Temple's inequality for a quartic-plus-sextic potential in two dimensions

(a) A particle in two dimensions has H = −∇² + V with V = 2r⁶ − 2r⁴ (ħ²/2m = 1). E₀ is its lowest energy with angular momentum ℓ = 1. Enclose E₀ from the mean and variance of H in simple states, with a proved bound on the next level.
(b) As in (a), with ℓ = 2.

Bounds are rounded outwards (lower ones down, upper ones up), and energy variances are rounded up. Gaps and percentages come from the rounded numbers as printed.

(a) Writing ψ = re^(iθ)f(r) makes f a radial function in 4 dimensions, with ∇²f = f″ + 3f′/r and weight r³.

Let E₁ be the next level in this sector. The harmonic potential V₀ = 9r² has levels eₙ = 3(4n + 4). Since
  V − V₀ + 57/5 = 2r⁶ − 2r⁴ − 9r² + 57/5 = 2r²(r² − 3/2)² + 4(r² − 27/16)² + 3/320 ≥ 0
min–max gives E₁ ≥ 24 − 57/5 = 63/5.

If E₁ ≥ ρ, then (H − E₀)(H − ρ) ≥ 0, so a state of mean energy η < ρ and variance σ² gives Temple's bounds η − σ²/(ρ − η) ≤ E₀ ≤ η. Take ρ = 63/5.

For f = φ = e^(−3r²/2), (H − 12)f = (2r⁶ − 2r⁴ − 9r²)φ. Averaging over the normalized φ², ⟨rⁿ⁺²⟩/⟨rⁿ⟩ = (n + 4)/6, so ⟨r²⟩ = 2/3, ⟨r⁴⟩ = 2/3, ⟨r⁶⟩ = 8/9, ⟨r⁸⟩ = 40/27, ⟨r¹⁰⟩ = 80/27 and ⟨r¹²⟩ = 560/81. Then
  (f, (H − 12)f) = ⟨2r⁶ − 2r⁴ − 9r²⟩ = 16/9 − 4/3 − 6 = −50/9
  ‖(H − 12)f‖² = ⟨4r¹² − 8r¹⁰ − 32r⁸ + 36r⁶ + 81r⁴⟩ = 2240/81 − 640/27 − 1280/27 + 32 + 54 = 3446/81
so η = 12 − 50/9 = 58/9 and σ² = 3446/81 − (50/9)² = 946/81. Thus E₀ ≥ 58/9 − (946/81)/(63/5 − 58/9) = 11336/2493 > 4.54.

For f = (1 + 2r²)φ with φ = e^(−2r²), (H − 6)f = (4r⁸ − 2r⁶ − 34r⁴ + 36r² − 6)φ. Averaging over the normalized φ², ⟨rⁿ⁺²⟩/⟨rⁿ⟩ = (n + 4)/8, so ⟨r²⟩ = 1/2, ⟨r⁴⟩ = 3/8, ⟨r⁶⟩ = 3/8, ⟨r⁸⟩ = 15/32, ⟨r¹⁰⟩ = 45/64, ⟨r¹²⟩ = 315/256, ⟨r¹⁴⟩ = 315/128 and ⟨r¹⁶⟩ = 2835/512. Then
  ‖f‖² = ⟨4r⁴ + 4r² + 1⟩ = 3/2 + 2 + 1 = 9/2
  (f, (H − 6)f) = ⟨8r¹⁰ − 70r⁶ + 38r⁴ + 24r² − 6⟩ = 45/8 − 105/4 + 57/4 + 12 − 6 = −3/8
  ‖(H − 6)f‖² = ⟨16r¹⁶ − 16r¹⁴ − 268r¹² + 424r¹⁰ + 964r⁸ − 2424r⁶ + 1704r⁴ − 432r² + 36⟩ = 2835/32 − 315/8 − 21105/64 + 2385/8 + 3615/8 − 909 + 639 − 216 + 36 = 1245/64
so η = 6 + (−3/8)/(9/2) = 71/12 and σ² = (1245/64)/(9/2) − (1/12)² = 1243/288. Thus E₀ ≥ 71/12 − (1243/288)/(63/5 − 71/12) = 16909/3208 > 5.27.

So 5.27 ≤ E₀ ≤ 5.92, a gap of 11% of the height above the bottom of the well (6.04). Numerically (uncertified) E₀ ≈ 5.742. On the same scale the lower bounds 4.54 and 5.27 miss it by 20% and 7.8%, and the upper bounds 6.45 and 5.92 by 12% and 2.9%. By Eckart's inequality the last state has a squared overlap of at least (ρ − η)/(ρ − E₀) ≥ (401/60)/(63/5 − 5.27) ≥ 0.911 with the true one.

(b) Writing ψ = r²e^(2iθ)f(r) makes f a radial function in 6 dimensions, with ∇²f = f″ + 5f′/r and weight r⁵.

The harmonic potential V₀ = 9r² has levels eₙ = 3(4n + 6). Since
  V − V₀ + 57/5 = 2r⁶ − 2r⁴ − 9r² + 57/5 = 2r²(r² − 3/2)² + 4(r² − 27/16)² + 3/320 ≥ 0
min–max gives E₁ ≥ 30 − 57/5 = 93/5.

Take ρ = 93/5.

For f = φ = e^(−3r²/2), (H − 18)f = (2r⁶ − 2r⁴ − 9r²)φ. Averaging over the normalized φ², ⟨rⁿ⁺²⟩/⟨rⁿ⟩ = (n + 6)/6, so ⟨r²⟩ = 1, ⟨r⁴⟩ = 4/3, ⟨r⁶⟩ = 20/9, ⟨r⁸⟩ = 40/9, ⟨r¹⁰⟩ = 280/27 and ⟨r¹²⟩ = 2240/81. Then
  (f, (H − 18)f) = ⟨2r⁶ − 2r⁴ − 9r²⟩ = 40/9 − 8/3 − 9 = −65/9
  ‖(H − 18)f‖² = ⟨4r¹² − 8r¹⁰ − 32r⁸ + 36r⁶ + 81r⁴⟩ = 8960/81 − 2240/27 − 1280/9 + 80 + 108 = 5948/81
so η = 18 − 65/9 = 97/9 and σ² = 5948/81 − (65/9)² = 1723/81. Thus E₀ ≥ 97/9 − (1723/81)/(93/5 − 97/9) = 25529/3168 > 8.05.

For f = (1 + r²)φ with φ = e^(−2r²), (H − 11)f = (2r⁸ − 18r⁴ + 13r² + 1)φ. Averaging over the normalized φ², ⟨rⁿ⁺²⟩/⟨rⁿ⟩ = (n + 6)/8, so ⟨r²⟩ = 3/4, ⟨r⁴⟩ = 3/4, ⟨r⁶⟩ = 15/16, ⟨r⁸⟩ = 45/32, ⟨r¹⁰⟩ = 315/128, ⟨r¹²⟩ = 315/64 and ⟨r¹⁶⟩ = 14175/512. Then
  ‖f‖² = ⟨r⁴ + 2r² + 1⟩ = 3/4 + 3/2 + 1 = 13/4
  (f, (H − 11)f) = ⟨2r¹⁰ + 2r⁸ − 18r⁶ − 5r⁴ + 14r² + 1⟩ = 315/64 + 45/16 − 135/8 − 15/4 + 21/2 + 1 = −89/64
  ‖(H − 11)f‖² = ⟨4r¹⁶ − 72r¹² + 52r¹⁰ + 328r⁸ − 468r⁶ + 133r⁴ + 26r² + 1⟩ = 14175/128 − 2835/8 + 4095/32 + 1845/4 − 1755/4 + 399/4 + 39/2 + 1 = 3467/128
so η = 11 + (−89/64)/(13/4) = 2199/208 and σ² = (3467/128)/(13/4) − (89/208)² < 8.16. Thus E₀ ≥ 2199/208 − 8.16/(93/5 − 2199/208) > 9.55.

So 9.55 ≤ E₀ ≤ 10.58, a gap of 9.8% of the height above the bottom of the well (10.5). Numerically (uncertified) E₀ ≈ 10.247. On the same scale the lower bounds 8.05 and 9.55 miss it by 21% and 6.6%, and the upper bounds 10.78 and 10.58 by 5.1% and 3.2%. By Eckart's inequality the last state has a squared overlap of at least (ρ − η)/(ρ − E₀) ≥ (8349/1040)/(93/5 − 9.55) ≥ 0.88 with the true one.